Necessary and sufficient conditions for the Woods–Saxon well of radius 4 to bind

In the continuum in three dimensions, H = −∇² − g v(r) (ħ = 1, mass ½), with v(r) = 1/(1 + e^(r − 4)). For angular momenta ℓ = 0, 1, 2, 3, 4, 7 and 10, bound the coupling at which the first bound state appears.

Bounds and their coefficients are rounded outwards (lower bounds down, sufficient couplings up); the bound on q may have an extra margin. The table of lower bounds and the errors come from the printed numbers.

With t = ln r and λ = ℓ + ½, a sector binds exactly when some w(t), which stands for √r times the radial function, has ∫(w′² + λ²w²) dt < g∫q w² dt, where q = r²v. Hölder's inequality and the sharp Sobolev inequality on the line then require g^p I(p) ≥ C(2λ)^(2p−1), with I(p) = ∫q^p dt and C = p^p Γ(p)²/((p − 1)^(p−1) Γ(2p)) (Glaser–Martin–Grosse–Thirring). p = 1 is Bargmann's condition.

I(1) = ∫ r/(1 + e^(r − 4)) dr ≈ 9.62670, so g ≥ 0.20775λ
I(5/4) = ∫ r^(3/2)/(1 + e^(r − 4))^(5/4) dr ≈ 14.0872, so g ≥ 0.31067λ^(6/5)
I(3/2) = ∫ r²/(1 + e^(r − 4))^(3/2) dr ≈ 21.2090, so g ≥ 0.33329λ^(4/3)
I(2) = ∫ r³/(1 + e^(r − 4))² dr ≈ 50.6234, so g ≥ 0.32458λ^(3/2)
I(3) = ∫ r⁵/(1 + e^(r − 4))³ dr ≈ 321.639, so g ≥ 0.28183λ^(5/3)
I(4) = ∫ r⁷/(1 + e^(r − 4))⁴ dr ≈ 2196.14, so g ≥ 0.25065λ^(7/4)
I(6) = ∫ r¹¹/(1 + e^(r − 4))⁶ dr ≈ 113043, so g ≥ 0.21456λ^(11/6)
p → ∞ is Hardy's bound. q peaks at r ≈ 4.00, where dq/dr = 2r/(1 + e^(r − 4)) − r²e^(r − 4)/(1 + e^(r − 4))² vanishes, and q ≤ 8.0001 gives g ≥ 0.12499λ².

The resulting lower bounds on g are:
ℓ | p = 1 | 5/4 | 3/2 | 2 | 3 | 4 | 6 | ∞
0 | 0.103 | 0.1352 | 0.1322 | 0.114 | 0.0887 | 0.0745 | 0.0602 | 0.0312
1 | 0.311 | 0.505 | 0.572 | 0.5962 | 0.553 | 0.509 | 0.451 | 0.281
2 | 0.519 | 0.932 | 1.13 | 1.283 | 1.297 | 1.245 | 1.15 | 0.781
3 | 0.727 | 1.39 | 1.77 | 2.12 | 2.2738 | 2.244 | 2.13 | 1.53
4 | 0.934 | 1.88 | 2.47 | 3.09 | 3.456 | 3.484 | 3.38 | 2.53
7 | 1.55 | 3.48 | 4.89 | 6.66 | 8.09 | 8.51 | 8.626 | 7.03
10 | 2.18 | 5.22 | 7.66 | 11.0 | 14.1 | 15.35 | 15.985 | 13.7

As v never rises, the s wave also needs √g ∫√v dr ≥ π/2 (Calogero–Cohn), and ∫√v dr ≈ 5.39539 gives g ≥ 0.084. Martin's s-wave condition is g² ∫v dr ∫r²v dr ≥ 1. Here ∫v dr ≈ 4.01815 and ∫r²v dr ≈ 34.5294, so g ≥ 0.084.

Any trial w gives a sufficient coupling, the left side's integral over the right's. Calogero's has a kink at r = R, and the Sobolev optimizers are smooth.
ℓ = 0: √min(r/R, R/r) with R = 3.6 gives 1/6.5892, or 0.152. √sech(ln(r/3.4)) gives (3π/8)/8.49804, or 0.1387.
ℓ = 1: min(r/R, R/r)^(3/2) with R = 3.8 gives 3/3.9206, or 0.766. sech(3 ln(r/3.6)/2) gives 4/6.63284, or 0.6031.
ℓ = 2: min(r/R, R/r)^(5/2) with R = 3.8 gives 5/2.7350, or 1.83. sech²(5 ln(r/3.6)/4) gives 8/6.01482, or 1.331.
ℓ = 3: min(r/R, R/r)^(7/2) with R = 3.9 gives 7/2.0811, or 3.37. sech²(7 ln(r/3.8)/4) gives (56/5)/4.89720, or 2.2871.
ℓ = 4: min(r/R, R/r)^(9/2) with R = 3.9 gives 9/1.6710, or 5.39. sech³(3 ln(r/3.8)/2) gives (576/35)/4.69076, or 3.5085.
ℓ = 7: min(r/R, R/r)^(15/2) with R = 4 gives 15/1.0404, or 14.42. sech⁵(3 ln(r/3.8)/2) gives (2560/77)/3.83616, or 8.667.
ℓ = 10: min(r/R, R/r)^(21/2) with R = 4 gives 21/0.75196, or 28.0. sech⁵(21 ln(r/3.9)/10) gives (512/11)/2.89353, or 16.087.

A validated node count gives the true thresholds, and relative errors are measured from the middle of its interval. The table has them for the better upper bound and for the best finite p above. Its last columns share out the latter's loss, unless that is negligible, between the two inequalities, in the true state (uncertified).
ℓ | between | upper bound's error | p | its error | Hölder's share | Sobolev's
0 | 0.13671 and 0.13672 | 1.5% | 5/4 | 1.1% | 79% | 21%
1 | 0.60142 and 0.60143 | 0.28% | 2 | 0.87% | 78% | 22%
2 | 1.3173 and 1.3174 | 1.0% | 3 | 1.5% | 65% | 35%
3 | 2.28346 and 2.28347 | 0.16% | 3 | 0.42% | 76% | 24%
4 | 3.49971 and 3.49972 | 0.25% | 4 | 0.45% | 67% | 33%
7 | 8.6487 and 8.6488 | 0.21% | 6 | 0.26% | 62% | 38%
10 | 16.0479 and 16.0480 | 0.24% | 6 | 0.39% | 61% | 39%